A particle in a wavy disc with the harmonics 1 and 3

A hard wall follows (0.6ρ cos t, ρ sin t), with ρ = 1 + 0.2 cos t + 0.05 cos 3t. Bound the lowest eigenvalue λ of the continuum −∇² inside.

Bounds, including those on the sums u and v, are rounded outwards (lower ones down, upper ones up). Percentages come from the printed bounds.

The area is 0.61275π, so Faber–Krahn gives λ ≥ 9.438. In polar coordinates, these two sums solve −∇²ψ = k²ψ exactly, for k = 3.23 and 3.29:

u = J₀(3.23r) + 0.61 J₁(3.23r) cos θ − 0.72 J₂(3.23r) cos 2θ + 0.08 J₃(3.23r) cos 3θ
v = J₀(3.29r) + 0.65 J₁(3.29r) cos θ − 0.71 J₂(3.29r) cos 2θ + 0.07 J₃(3.29r) cos 3θ

Along the part of the wall that symmetry doesn't repeat, with each term rounded to four decimals and left out if that gives zero:

t | r, θ | u on the wall | v on the wall
0° | 0.750, 0.0° | −0.0091 + 0.3143 − 0.3129 + 0.0162 = 0.0085 | −0.0321 + 0.3282 − 0.3134 + 0.0147 = −0.0026
15° | 0.780, 24.1° | −0.0576 + 0.2743 − 0.2156 + 0.0054 = 0.0065 | −0.0804 + 0.2850 − 0.2155 + 0.0049 = −0.0060
30° | 0.846, 43.9° | −0.1567 + 0.1897 − 0.0131 − 0.0138 = 0.0061 | −0.1782 + 0.1945 − 0.0130 − 0.0126 = −0.0093
45° | 0.912, 59.0° | −0.2412 + 0.1126 + 0.1643 − 0.0239 = 0.0118 | −0.2603 + 0.1133 + 0.1624 − 0.0216 = −0.0062
60° | 0.962, 70.9° | −0.2946 + 0.0594 + 0.2750 − 0.0221 = 0.0177 | −0.3111 + 0.0585 + 0.2704 − 0.0199 = −0.0021
75° | 0.994, 80.9° | −0.3233 + 0.0248 + 0.3303 − 0.0127 = 0.0191 | −0.3378 + 0.0240 + 0.3235 − 0.0114 = −0.0017
90° | 1.000, 90.0° | −0.3278 + 0.3472 = 0.0194 | −0.3421 + 0.3399 = −0.0022
105° | 0.962, 99.1° | −0.2945 − 0.0288 + 0.3324 + 0.0121 = 0.0212 | −0.3110 − 0.0284 + 0.3268 + 0.0109 = −0.0017
120° | 0.871, 109.1° | −0.1901 − 0.0810 + 0.2707 + 0.0185 = 0.0181 | −0.2108 − 0.0825 + 0.2686 + 0.0168 = −0.0079
135° | 0.737, 121.0° | 0.0124 − 0.1645 + 0.1450 + 0.0156 = 0.0085 | −0.0106 − 0.1721 + 0.1453 + 0.0142 = −0.0232
150° | 0.596, 136.1° | 0.2669 − 0.2551 − 0.0093 + 0.0062 = 0.0087 | 0.2461 − 0.2711 − 0.0094 + 0.0057 = −0.0287
165° | 0.490, 155.9° | 0.4659 − 0.3164 − 0.1213 − 0.0017 = 0.0265 | 0.4491 − 0.3389 − 0.1231 − 0.0016 = −0.0145
180° | 0.450, 180.0° | 0.5376 − 0.3361 − 0.1588 − 0.0045 = 0.0382 | 0.5227 − 0.3608 − 0.1613 − 0.0041 = −0.0035

A fine grid with a bound on the second derivative proves u ≥ 0.0053 and v ≤ −0.0014 on the whole wall. As v(0) = 1, a nodal domain of v lies inside, so λ ≤ 3.29² = 10.8241. If u were negative somewhere inside, that nodal domain would have the level 3.23², and so by Faber–Krahn an area of at least 0.5543π. For r ≤ 0.25, |Jₘ(x)| ≤ (x/2)ᵐ/m! gives u ≥ J₀(0.8075) − 0.306 > 0. The remaining area 0.55025π is too small. So u is positive, and by Barta λ ≥ 3.23² = 10.4329. Linear programs for the coefficients, which must leave a margin for the gaps in the grid, give:

highest order | lower | upper | gap/upper | time
0 | 5.75 | none found | – | 0.1 s
1 | 5.7 | 15.2 | 63% | 0.3 s
2 | 10.31 | 10.93 | 5.7% | 0.3 s
4 | 10.58 | 10.75 | 1.6% | 0.4 s
7 | 10.636 | 10.685 | 0.46% | 0.6 s
11 | 10.655 | 10.666 | 0.10% | 0.9 s
17 | 10.6582 | 10.6630 | 0.045% | 1.5 s

The best lower bound, 10.6582, beats Faber–Krahn by 13%.